A Peierls distortion of the Hubbard model on the trimerized chain at n = 1

Spin-½ electrons move on an infinite one-dimensional lattice with sites A, B, C, D, E and F in each cell. Each cell's bonds, with the far end's cell offset in brackets, are of two types:
  α (in trimers): A–B, B–C, D–E, E–F, with t = 1
  β (between trimers): C–D, F–A(1), with t = 0.8
Each site has two bonds.

  H = −Σ_bonds t T_ij + Σ_sites (U/2) q_i²,

with T_ij = Σ_σ (c†_iσ c_jσ + h.c.) and q_i = n_i − 1. Here U = 12. There is n = 1 electron per site, and e is the ground-state energy per site. A static distortion multiplies t by 1 + u on C–D, and by 1 − u on F–A(1), at an elastic cost Ku² per site, with |u| ≤ 1. For which K does the minimum of Φ = e(u) + Ku² provably lie at u ≠ 0, and where?

Bounds on e, Φ and |u| are rounded outwards (lower ones down, upper ones up), and the limits on K down. Gaps come from the printed numbers.

Lower bounds come from Anderson's argument. In a symmetry-averaged state equivalent terms have equal means, so one cell of H has the same mean as any cluster operator h with the same total coefficient for each type of term. That mean is at least the lowest level of h over all particle numbers, or the sum of these if several clusters share h. The equivalent sites are A ~ C ~ D ~ F and B ~ E. At u ≠ 0 only the symmetries that keep the distortion count, so some types split. The coefficients are optimized on the sites A0 B0 C0 D0 (I) and E0 F0 A1 B1 (II), and then on C0 D0 E0 F0 A1 B1 C1 D1, in 5 s a point. Sites are named by position, so B1 is site B of cell 1. Upper bounds are from matrix-product states of bond dimension up to 56. The gap between the two is given relative to the energy 0.1998 that the undistorted trial state gains over uncorrelated sites, filled at random so as to minimize just the on-site terms. These have energy 0.

At u = 0, with sites numbered from 1 as listed, the coefficients on four sites round to
  h on I = −1.13 T_12 − 2.33 T_23 − 1.1 T_34 + 0.94 q_1² + 16.31 q_3² − 0.12 q_4² + 11.89 q_2².
  h on II = −0.54(T_12 + T_34)/2 − 0.5 T_23 + 6.87(q_2² + q_3²)/2 + 0.11(q_1² + q_4²)/2.
With 0, 1, 2, … electrons the lowest levels are about 29.02, 11.64, −0.12, −1.094, −1.093, −1.094, −0.12, 11.64, 29.02 on I; 6.98, 3.03, −0.08, −0.16, −0.235, −0.16, −0.08, 3.03, 6.98 on II. The proved minima give e ≥ [−1.0938 − 0.2351]/6 ≥ −0.2215. A separate certificate, not shown, has less rounded coefficients, and its own minima over all particle numbers give −0.2213.

At u = 0.5, the coefficients on four sites round to
  h on I = −1.35 T_12 − 2 T_23 − 1.2 T_34 + 3.63 q_1² + 11.95 q_2² + 12.25 q_3² − 0.25 q_4².
  h on II = −0.65(T_12 + T_34)/2 − 0.4 T_23 + 8.37(q_2² + q_3²)/2 + 0.05(q_1² + q_4²)/2.
The levels are about 27.58, 13.34, 2.40, −1.206, −1.203, −1.206, 2.40, 13.34, 27.58 on I; 8.42, 3.81, −0.08, −0.14, −0.225, −0.14, −0.08, 3.81, 8.42 on II. The proved minima give e ≥ [−1.2063 − 0.2255]/6 ≥ −0.2387. A separate certificate with less rounded coefficients gives −0.2380.

The table's other lower bounds, including all those on 8 sites, come from separate certificates that are not shown. Unless stated otherwise, what follows uses the better lower bound in each row.
u | lower bound, 4 sites | lower bound, 8 sites | upper bound | gap
0 | −0.2213 | −0.2034 | −0.1998 | 1.8%
0.1 | −0.2222 | −0.2070 | – | –
0.2 | −0.2243 | −0.2110 | −0.2060 | 2.5%
0.3 | −0.2277 | −0.2164 | −0.2113 | 2.6%
0.4 | −0.2323 | −0.2230 | −0.2178 | 2.6%
0.5 | −0.2380 | −0.2306 | −0.2252 | 2.7%
0.6 | −0.2448 | −0.2391 | −0.2336 | 2.8%
0.8 | −0.2613 | −0.2585 | −0.2531 | 2.7%
1 | −0.2812 | −0.2812 | – | –

The lattice distorts if some trial state has Φ below the lower bound at u = 0:
  u = 0.2: (−0.2034 + 0.2060)/0.2² proves it for K < 0.065
  u = 0.3: (−0.2034 + 0.2113)/0.3² proves it for K < 0.087
  u = 0.4: (−0.2034 + 0.2178)/0.4² proves it for K < 0.090
  u = 0.5: (−0.2034 + 0.2252)/0.5² proves it for K < 0.087
  u = 0.6: (−0.2034 + 0.2336)/0.6² proves it for K < 0.083
  u = 0.8: (−0.2034 + 0.2531)/0.8² proves it for K < 0.077
So u ≠ 0 for every K < 0.090. The bound from four sites would reach K < 0.049. If the trial energy at u = 0 were exact, the limit would be 0.155.

A symmetry reverses u, and e is concave in u since H is linear in it. So between grid points e lies above the chords of the lower bounds. At K = 0.072 the best trial state has Φ ≤ −0.2336 + 0.072 × 0.6² ≤ −0.2076.
range of u | slope of the chord | Φ is at least | verdict
0 to 0.1 | −0.036 | −0.2063 | excluded
0.1 to 0.2 | −0.04 | −0.2082 | possible
0.2 to 0.3 | −0.054 | −0.2100 | possible
0.3 to 0.4 | −0.066 | −0.2115 | possible
0.4 to 0.5 | −0.076 | −0.2126 | possible
0.5 to 0.6 | −0.085 | −0.2132 | possible
0.6 to 0.8 | −0.097 | −0.2136 | possible
0.8 to 1 | −0.1135 | −0.2125 | possible
Solving for the crossings, and rounding outwards, leaves 0.16 ≤ |u| ≤ 1.

At K = 0.05, u = 0.8 gives Φ ≤ −0.2211, which leaves 0.6 ≤ |u| ≤ 1. At K = 0.1, u = 0.3 gives Φ ≤ −0.2023, which leaves |u| ≤ 0.64. At K = 0.5, u = 0 gives Φ ≤ −0.1998, which leaves |u| ≤ 0.13.